Moment hierarchy for the spin-1/2 Heisenberg model on the rutile net, J = (1, 1)

Spins 1/2 sit on the infinite rutile net (six- and three-coordinated sites). Its 3D cell has six sites (A1, A2, B1 to B4), and B3(−1,1,0) is B3 shifted by (−1,1,0) cells. Each cell's twelve bonds form two symmetry classes:
class 1, J₁ = 1: A1–B1, A1–B4, A2–B2, A2–B3(−1,1,0) (making three-site paths)
class 2, J₂ = 1: A1–B2, A1–B2(0,0,−1), A1–B3, A1–B3(0,0,−1), A2–B1(−1,0,0), A2–B1(−1,0,1), A2–B4(0,1,0), A2–B4(0,1,1) (making one-dimensional strands)
H = Σ J Sᵢ·Sⱼ counts each bond once, with ħ = 1. Bound the ground-state energy per site, e.

Bounds and proved ranges are rounded outwards (lower ends down, upper ends up), and a tiny safety margin can shift even round values. Gaps and percentages come from the printed numbers.

Let c₁, c₂ be the means of ⟨S·S⟩ over each class. Then e = (2/3)c₁ + (4/3)c₂. Squares give a first bound. Their four-spin terms cancel by S×S = iS, and an unbonded pair is given its extreme S·S.
Let S be A1's spin, and L₁ the sum over B1, B4 and L₂ the sum over B2, B2(0,0,−1), B3, B3(0,0,−1). For U = −4S − 0.5 L₁ − 0.5 L₂ + iS×(L₁ + L₂) and V = 2 + S·(L₁ + L₂),
  0 ≤ U†·U + V² = 16 + 14S·L₁ + 14S·L₂ + L₁² + 2L₁·L₂ + L₂².
On average S·L₁ = 2c₁, S·L₂ = 4c₂, L₁² ≤ 2, L₁·L₂ ≤ 2 and L₂² ≤ 6, so 28c₁ + 56c₂ ≥ −28.
Multiplying by 1/42 gives e ≥ −0.6667.

Any state bounds e from above. These repeat a unit along the given cell vectors, perhaps with commuting or disjoint gates on top, so that interval arithmetic can evaluate them on the infinite lattice.
optimized unit | repeated by | e ≤
six unentangled spins | (1,0,0) (0,1,0) (0,0,1) | −0.5 + 10⁻⁶
six spins with 12 commuting gates exp(−iθSᶻSᶻ), one a bond, in local axes | (1,0,0) (0,1,0) (0,0,1) | −0.6228
one 12-site cluster | (1,0,1) (1,0,−1) (0,1,1) | −0.5802
one 12-site cluster joined by three 4-site gates | (1,0,0) (0,1,1) (0,1,−1) | −0.6216

The matrix ⟨P†Q⟩ over any list of operators is positive semidefinite in every state. A ground state averaged over symmetries keeps its energy, so entries can be equated under translations and 16 point operations, and many vanish or coincide by spin symmetries and time reversal. Optimizing over the remaining entries, or moments, is a semidefinite program, whose dual certificate is verified in interval arithmetic. Lists are centred on A1 and B1, with 1 included, and reach is the sum of an operator's sites' distances from the centre, in bonds. For example, with A1, B1, B2 as sites 0 to 2, the matrix's real part, summed over components, includes
P \ Q | S₀ | S₁ | S₂ | iS₀×S₁ | iS₀×S₂
S₀ | 3/4 | c₁ | c₂ | −c₁ | −c₂
S₁ | c₁ | 3/4 | ⟨S₁·S₂⟩ | c₁ | 0
S₂ | c₂ | ⟨S₁·S₂⟩ | 3/4 | 0 | c₂
iS₀×S₁ | −c₁ | c₁ | 0 | 3/8 − (1/2)c₁ | (1/2)⟨S₁·S₂⟩
iS₀×S₂ | −c₂ | 0 | c₂ | (1/2)⟨S₁·S₂⟩ | 3/8 − (1/2)c₂

rung | operators added (how many at each centre) | moments | e ≥ | relative gap to −0.6228 | uncertified c₁, c₂ | seconds
1 | Sᵢ to reach 1 (7+4) | 9 | −1.5001 | 141% | −0.750, −0.750 | <0.1
2 | Sᵢ to reach 3 (55+37) | 98 | −1.5001 | 141% | −0.750, −0.750 | <0.1
3 | Sᵢ·Sⱼ on bonds to reach 3 (18+18) | 139 | −0.9534 | 53% | −0.477, −0.477 | 0.1
4 | Sᵢ×Sⱼ on bonds to reach 5 (66+45) | 478 | −0.6855 | 10% | −0.340, −0.344 | 0.6
5 | rank-2 SᵢSⱼ on bonds to reach 3 (18+18) | 478 | −0.6855 | 10% | −0.340, −0.344 | 0.6
6 | products of spins two steps apart to reach 2 (75+51) | 1125 | −0.6482 | 4.1% | −0.321, −0.325 | 2
7 | three-spin products to reach 2 (60+12) | 1272 | −0.6454 | 3.6% | −0.319, −0.325 | 3
8 | Sᵢ·Sⱼ on bonds to reach 5 (66+45); rank-2 SᵢSⱼ on bonds to reach 5 (66+45); three-spin products to reach 5 (140+196) | 4395 | −0.6425 | 3.2% | −0.317, −0.323 | 39
Rank 2 is the symmetric traceless part of the tensor product, and pairs two steps apart get all three products. Three-spin products live on connected triples, as Sᵢ(Sⱼ·Sₖ) and Sᵢ·(Sⱼ×Sₖ). The levels of a six-arm star require 2c₁ + 4c₂ ≥ −2, but rungs 1, 2, 3, 4 and 5 have −4.500, −4.500, −2.862, −2.056 and −2.056. Rung 6 has −1.942.

Starting from rung 7's −0.6454, each group of operators is either dropped or extended by one shell, and the extensions' gains were used to choose rung 8:
operators | e ≥ if dropped | next reach (how many) | moments | e ≥ if extended
Sᵢ | −0.6556 | 4 (89+99) | 1774 | −0.6449
Sᵢ·Sⱼ on bonds | −0.6454 | 5 (66+45) | 1577 | −0.6454
Sᵢ×Sⱼ on bonds | −0.6611 | 7 (132+132) | 2335 | −0.6443
rank-2 SᵢSⱼ on bonds | −0.6454 | 5 (66+45) | 1577 | −0.6454
products of spins two steps apart | −0.6489 | not run | – | –
three-spin products | −0.6482 | 3 (108+72) | 1541 | −0.6431
Dropping Sᵢ×Sⱼ on bonds costs most, 0.0157 or 69% of that rung's gap. Of the extensions that were run, that of three-spin products gains most, 0.0023 or 10% of that rung's gap. Adding Sᵢ·Sⱼ on bonds gained 0.5467 at first, but none of that is lost by dropping them now.

Rung 8 raises the −0.6667 worked out above to −0.6425, with a separate certificate that isn't printed. So −0.6425 ≤ e ≤ −0.6228, which is 0.1228 to 0.1425 below the unentangled state's −0.5. Quantum Monte Carlo on 768 sites at temperature 1/40 gives an uncertified −0.6337 ± 0.0001, 45% of the way from the lower bound to the upper. Minimizing and maximizing a mean under rung 7 and e ≤ −0.6228 bounds it too.
symmetry-averaged mean | rung 8, uncertified | best trial state | proved range
c₁ | −0.317 | −0.311 | −0.406 to −0.215
c₂ | −0.323 | −0.311 | −0.360 to −0.264
S·S on A1–A1(0,0,1) (2 steps) | 0.200 | not run | 0.078 to 0.244
S·S on A1–A2 (2 steps) | 0.184 | not run | 0.084 to 0.232
S·S on A1–B1(−1,0,0) (3 steps) | −0.197 | not run | −0.294 to −0.052
S·S on A1–B1(0,0,1) (3 steps) | −0.199 | not run | −0.294 to −0.068
S·S on A1–A1(1,0,0) (4 steps) | 0.172 | not run | not run

At other values of the spin S, rung 7 and a state with commuting gates, its repeating unit and angles chosen afresh for each row, give these bounds, beside the rung's uncertified means, all divided by S²:
S | e/S² ≥ | e/S² ≤ | relative gap | c₁ | c₂ | S·S on A1–A1(0,0,1)
1 | −2.2812 | −2.2341 | 2.1% | −1.13 | −1.14 | 0.89
3/2 | −2.1836 | −2.1535 | 1.4% | −1.09 | −1.09 | 0.92
2 | −2.1361 | −2.1141 | 1.0% | −1.06 | −1.07 | 0.94
5/2 | −2.1080 | −2.0908 | 0.82% | −1.05 | −1.06 | 0.95
3 | −2.0895 | −2.0754 | 0.68% | −1.04 | −1.05 | 0.96